Temple's bound by hand for the lowest Pᵉ level of charges −3, −1, +7 with masses 5, 1, ∞

Particles 1, 2 and 3 have charges −3, −1, +7 and masses 5, 1, ∞, and move in continuous space. With ħ = 1,
H = p₁²/10 + p₂²/2 − 21/r₁ − 7/r₂ + 3/r₁₂,
where r₁ and r₂ are measured from particle 3.
The Pᵉ sector has L = 1 and even parity. It has no s orbitals, so its continuum starts at E∞ = −275.625, the 2p energy of the pair (1, 3). Enclose its lowest level E₁ with a single exponential, relative to the binding energy B = E∞ − E₁.

Bounds are rounded outwards (lower ones down, upper ones up). Gaps and the final percentages come from the printed numbers.

The next level. Removing the positive term 3/r₁₂ lowers the first levels to −281.75 (2p2p), −278.347… (2p3p), −277.156… (2p4p) and −276.605 (2p5p). On 2p2p, 2p3p and 2p4p, r₁₂ has the matrix D ≈ [0.71618, −0.25232, −0.10550; −0.25232, 1.7866, −0.53706; −0.10550, −0.53706, 3.2862], and by Cauchy–Schwarz 1/r₁₂ is at least the operator that is D⁻¹ on them and 0 elsewhere (Bazley's projection). Adding 3D⁻¹ to their energies gives [−277.273, 0.710, 0.260; 0.710, −276.468, 0.330; 0.260, 0.330, −276.181], with eigenvalues −277.689, −276.537 and −275.696. 2p5p and the higher states stay put, so, rounding down, E₂ ≥ −276.61. With no level in between, (H − E₁)(H + 276.61) ≥ 0, which is Temple's E₁ ≥ ⟨H⟩ − σ²/(−276.61 − ⟨H⟩) for a state with ⟨H⟩ < −276.61 and variance σ².

An uncorrelated function. Take φ = A exp(−52.5r₁ − 2r₂), with wⱼ = xⱼ + iyⱼ, A = w₁z₂ − z₁w₂ and θᵢ the angle at particle i:
Hφ/φ = −277.625 − 3/r₂ + 3/r₁₂.
Here ⟨1/r₂⟩ = 1 and ⟨1/r₁₂⟩ ≈ 0.9985598, so ⟨H⟩ ≈ −277.62500 − 3.00000 + 2.99568 = −277.62932, which rounds up to −277.6293. Also ⟨1/r₁₂²⟩ ≈ 1.327680, ⟨1/r₂²⟩ = 4/3 and ⟨1/(r₂r₁₂)⟩ ≈ 1.328126. The covariances of 1/r₂ and 1/r₁₂ are
[0.333333, 0.329566; 0.329566, 0.330558].
Weighted by the coefficients in Hφ/φ, the diagonal gives 3.00000 + 2.97502 and the cross terms −5.93219, so σ² ≈ 0.04283. Subtracting 0.04283/1.0193 gives −277.6714 ≤ E₁ ≤ −277.6293.

For scale, a separate calculation with 111 Hylleraas terms gives −277.6295195 ≤ E₁ ≤ −277.6295164, whose upper end gives B ≈ 2.00. These are several choices of exp(−αr₁ − βr₂ + γr₁₂), some tuned on a coarse grid:
choice | α, β, γ | E₁ ≤ | σ² | E₁ ≥ | gap/B
hydrogenic | 52.5, 3.5, 0 | −276.5228 | 8.97 | none, as ⟨H⟩ > −276.61 | –
tuned for ⟨H⟩ at γ = 0 | 52.5, 2, 0 | −277.6293 | 0.04283 | −277.6714 | 0.021
tuned for Temple at γ = 0 | 52.5, 2, 0 | −277.6293 | 0.04283 | −277.6714 | 0.021
tuned for ⟨H⟩ | 52.5, 2, 0 | −277.6293 | 0.04283 | −277.6714 | 0.021
tuned for Temple | 52.5, 2, 0 | −277.6293 | 0.04283 | −277.6714 | 0.021
exact cusps | 52.5, 3.5, 1.25 | −277.4470 | 34.3 | −318.5 | 21

One more term, ψ = (1 + t f) A exp(−52.5r₁ − 2r₂), with t chosen for the lower bound:
f | t | E₁ ≤ | σ² | E₁ ≥ | gap/B
r₁₂ | 0.019 | −277.62907 | 0.0347 | −277.6632 | 0.017
r₁₂² | 0.004 | −277.6292 | 0.0403 | −277.6688 | 0.020
r₁r₂ cos θ₃ | −0.0072 | −277.6293 | 0.0406 | −277.6692 | 0.020
r₂² | 0.056 | −277.6191 | 0.0493 | −277.6680 | 0.024
(r₁₂ − r₂) | 0.019 | −277.6293 | 0.0348 | −277.6635 | 0.017
The table leaves out f = (r₁ − r₂)², r₁r₂, r₁ and r₂, each of which removes under 3% of the lower bound's error. For f = r₁₂, in Lehmann's form, E₁ ≥ −276.61 + ‖(H + 276.61)ψ‖²/⟨ψ|H + 276.61|ψ⟩ ≈ −276.61 − (1.0818 + 1.8127t + 24.078t²)/(1.0193 + 2.5484t + 1.3108t²), which at t = 0.019 is at least −277.6632.

Measured from −277.6295164, that function's upper bound is 0.022% of B higher and its lower bound 1.7% lower, against 210% without repulsion. Bazley's small matrix itself gives E₁ ≥ −277.69, which is 3.0% lower.